Extinction rate of a population with threshold infection, coalescence and erosion

Each site of an infinite chain is empty (0) or holds a particle (1). Strings of adjacent sites change as follows:
1 → 0 at rate 1
100 → 110, 001 → 011 and 101 → 111 at rate 0.75 each
11 → 10 and 11 → 01 at rate 1 each
10 → 00 and 01 → 00 at rate 1 each
Bound the gap α above the empty state: the supremum of the rates at which the mean particle number decays exponentially from every finite start.

Bounds are rounded outwards (lower ones down, upper ones up). Percentages come from the printed bounds.

Let [w] count the occurrences of a pattern w, with * for any site, and let a prime denote the expected rate of change. Empty sites can be eliminated, as in [10] = [1] − [11]. Then
[1]′ = −1.5[1] − 1.5[11] − 0.75[1*1] + 0.75[111]
[11]′ = 1.5[1] − 7.5[11]

Lower bounds. These equations need not close. It is enough to find a combination F, at least a multiple of the particle number, with F′ ≤ −γF in every finite configuration; then α ≥ γ.
- F = [1] has F′ = −1.5[1] − 1.5[11] − 0.75[1*1] + 0.75[111]. On the configurations 1, 11, 101, 111, 1001, 1011, 1101, 1111, −F′/F is 1.50, 2.25, 1.88, 2.50, 1.50, 2.25, 2.25, 2.63. In general −F′ − 1.5F = 1.5[11] + 0.75[101] ≥ 0, so α ≥ 1.5.
- F = 15[1] − 4[11] = 11[1] + 4[01] has F′ = −28.5[1] + 7.5[11] − 11.25[1*1] + 11.25[111]. On the configurations 1, 11, 101, 111, 1001, 1011, 1101, 1111, −F′/F is 1.90, 1.90, 2.28, 1.91, 1.90, 2.18, 2.18, 1.91. In general −F′ − 1.9F = 0.1[11] + 11.25[101] ≥ 0, so α ≥ 1.9.

Upper bounds. Ending the process once its particles span more than 3 sites only speeds the decay. The shapes 1, 11, 101, 111 then have the generator G = [[−4.5,1.5,0,0], [6,−7.5,0,1.5], [6,0,−8.25,0.75], [0,6,3,−10.5]]. The vector f = (17, 26, 20, 26) has −Gf = (37.5, 54, 43.5, 57) ≤ 2.21f, so α ≤ 2.21. Widths 2, 4, 6, 9, 12 with f optimized give 2.65, 2.010, 1.9388, 1.92931, 1.92893 (the last in 4 s).

An F with F′ ≥ −γF likewise gives α ≤ γ. Linear programs over the patterns up to each length, verified in integers, give:
length | α ≥ | α ≤ | seconds
1 | 1.50 | 3.00 | 0.2
2 | 1.901 | 2.48 | 0.2
3 | 1.9269 | 2.08 | 0.2
4 | 1.92870 | 1.975 | 0.2
5 | 1.92888 | 1.944 | 0.3
6 | 1.92890 | 1.9339 | 0.7
8 | 1.92890 | 1.92947 | 12

So 1.92890 ≤ α ≤ 1.92893, a width of 0.0016% of the upper bound. Counts of single sites reach 78% of the upper bound.